Two electrons in a prolate quantum dot

Two electrons in a trap with frequencies 1.8, 1.8 and 1 have the relative Hamiltonian H = p² + ¼[3.24(x² + y²) + z²] + λ/r on ℝ³, in oscillator units, with λ = 4. E₁ ≤ E₂ ≤ … are its triplet levels that are odd in z, with angular momentum 2 about that axis.

Bounds, including ρ, are rounded outwards (lower ones down, upper ones up). Gaps come from the printed numbers.

At λ = 0, the levels (i + ½) + 1.8(j + 1), with i odd and j = 2, 4, …, begin with 6.9 at (1, 2), 8.9 at (3, 2), 10.5 at (1, 4), 10.9 at (5, 2) and 12.5 at (3, 4). The tangent 4/r ≥ 6/2.72 − 2r²/2.72³ takes 0.3975 off each squared trap frequency, leaving modes 0.7762 and 1.6860. So E₁ ≥ 8.428 from 2.2059 + 1.5 × 0.7762 + 3 × 1.6860 and E₂ ≥ 9.980 from 2.2059 + 3.5 × 0.7762 + 3 × 1.6860.

Trial functions are rᵏ Y(l, m = 2) exp(−0.325r²), with θ the angle from the z axis and |l| ≤ k ≤ D. H sends rᵏ to [l(l + 1) − k(k + 1)]rᵏ⁻² + λrᵏ⁻¹ + (1.3k + 1.95)rᵏ + (0.3875 − 0.56 cos²θ)rᵏ⁺², and between l = 3, 5 and 7, cos²θ has diagonal 1/3, 17/39, 103/221 and couplings √(4/99) and √(96/1859).

Levels rise with λ, and if Eₙ₊₁ ≥ ρ, a state with mean η < ρ and variance σ² proves Eₙ ≥ η − σ²/(ρ − η). So start from E₅ ≥ 12.5, and raise λ while the Ritz value of E₄ (D = 28) stays under that.
λ | Ritz values just below η | η − σ²/(ρ − η) | from here on
4 | 8.57, 10.31, 12.01 | 12.1836 − (1.4×10⁻¹⁰)/(12.5 − 12.1836) | E₄ ≥ 12.183

At λ = 4, take ρ = 12.183. On the lowest three Ritz vectors, each negative eigenvalue μ of H − ρ against (H − ρ)² gives one of Lehmann's lower bounds ρ + 1/μ, from E₃ down. E₁'s gap is relative to its Coulomb shift 1.67.
D | functions | E₃ | E₂ | E₁ | σ² for E₁ | gap | time
6 | 6 | [10.03, 12.20] | [8.56, 10.82] | ≤ 8.615 | 0.17 | – | 6 ms
8 | 12 | [11.37, 12.04] | [10.16, 10.41] | [8.5684, 8.5770] | 0.026 | 0.51% | 7 ms
12 | 30 | [11.978, 12.013] | [10.3085, 10.3146] | [8.572957, 8.573008] | 0.00018 | 0.0031% | 20 ms
16 | 56 | [12.01059, 12.01143] | [10.313407, 10.313446] | [8.57299247, 8.57299263] | 5.4×10⁻⁷ | 9.6×10⁻⁶% | 30 ms
24 | 132 | [12.011417812, 12.011417835] | [10.313440993, 10.313440994] | [8.572992589, 8.572992590] | 1.5×10⁻¹² | 6.0×10⁻⁸% | 90 ms
For E₁ alone, ρ = 9.980 would have served too. E₁'s trial state has weights 0.8625, 0.1268, 0.0101, 0.0006 in l = 3, 5, 7, 9, and under 0.0001 in each other l.